A two-electron InAs quantum dot in a magnetic field

Two electrons move in a continuous plane with ħω₀ = 1 meV of parabolic confinement and a perpendicular field of 0.05 T. InAs is modelled by one band with m* = 0.023, dielectric constant 15.2 and |g*| = 15, taking 1 hartree = 27211.4 meV and μ_B = 0.057884 meV/T as exact. Is the ground state a singlet or a triplet?

Bounds on ε, on energies and on the fields at which levels change order are rounded outwards (lower ones down, upper ones up). Percentages come from the printed bounds.

In meV, ½ħω_c = 0.057884 × 0.05/0.023 = 0.125835, ħω = √(1² + 0.125835²) = 1.00789, and the effective hartree is 27211.4 × 0.023/15.2² = 2.70889. So the relative motion is p² + r²/4 + λ/r with λ = √(2.70889/1.00789) = 1.63942. If λ/r raises its lowest level of angular momentum m by ε, the energy is 1.00789(2 + m + ε) − 0.125835m, less 15 × 0.057884 × 0.05 = 0.043413 for the triplets of odd m. Only m ≥ 0 can win.

In the free state, Bazley gives ε ≥ min(λ/⟨r⟩, 2), and first order ε ≤ λ⟨r⟩/(2m + 1). The tangent 1/r ≥ 3/2a − r²/2a³ leaves an oscillator.
m | ⟨r⟩ | Bazley | a | tangent | first order
0 | √(π/2) | 1.308 | 1.8 | 1.3662 + 1(√0.4378 − 1), so 1.027 | 2.055
1 | (3/2)√(π/2) | 0.872 | 2.2 | 1.1178 + 2(√0.6921 − 1), so 0.781 | 1.028
2 | (15/8)√(π/2) | 0.697 | 2.6 | 0.9458 + 3(√0.8134 − 1), so 0.651 | 0.771

Now let f be that state times n powers of r. Rayleigh–Ritz gives upper bounds, and the inner projection λ/r ≥ λ|g⟩⟨g|r|g⟩⁻¹⟨g|, on the functions g = (free Hamiltonian − energy)f, gives lower ones.
m | at λ = 0 | simple bounds | n = 8
0 | 2.016 | [3.334, 4.087] | [3.50706, 3.50707]
1 | 2.854 | [3.733, 3.891] | [3.81219, 3.81220]
2 | 3.780 | [4.482, 4.557] | [4.52821, 4.52822]
The tangent at a = 2.9 puts m = 3 above 5.192 even with the Zeeman term, and rises by about 0.81 for each further m. So the ground state is the m = 0 singlet, with the m = 1 triplet 0.30512 to 0.30514 meV higher. Of the listed m, the simple bounds would leave m = 0 and 1 open.

The first five m have these energies at other fields, where a higher m may lie lower.
B (T) | ħω | λ | m = 0 | m = 1 | m = 2 | m = 3 | m = 4
0 | √(1 + 0²) = 1.000 | 1.646 | [3.484, 3.485] | [3.953, 3.954] | [4.745, 4.746] | [5.630, 5.631] | [6.555, 6.556]
0.0125 | √(1 + 0.031459²) = 1.0005 | 1.645 | [3.485, 3.486] | [3.913, 3.914] | [4.684, 4.685] | [5.527, 5.528] | [6.432, 6.433]
0.025 | √(1 + 0.06292²) = 1.002 | 1.644 | [3.489, 3.490] | [3.876, 3.877] | [4.628, 4.629] | [5.430, 5.431] | [6.316, 6.317]
0.075 | √(1 + 0.188752²) = 1.01766 | 1.632 | [3.535, 3.536] | [3.761, 3.762] | [4.445, 4.446] | [5.092, 5.093] | [5.911, 5.912]
0.1 | √(1 + 0.2517²) = 1.031 | 1.621 | [3.574, 3.575] | [3.724, 3.725] | [4.378, 4.379] | [4.954, 4.955] | [5.744, 5.745]
0.15 | √(1 + 0.3775²) = 1.069 | 1.592 | [3.683, 3.684] | [3.687, 3.688] | [4.291, 4.292] | [4.733, 4.734] | [5.477, 5.478]

These selected pairs of levels provably change order:
m | n | between (T) | width/upper end | time
0 and 1 | 2 | 0.1496 and 0.1538 | 2.7% | 0.25 s
0 and 1 | 3 | 0.15114 and 0.15121 | 0.046% | 0.24 s
0 and 1 | 4 | 0.15116 and 0.15117 | 0.0066% | 0.23 s
1 and 3 | 8 | 0.74783 and 0.74784 | 0.0013% | 0.24 s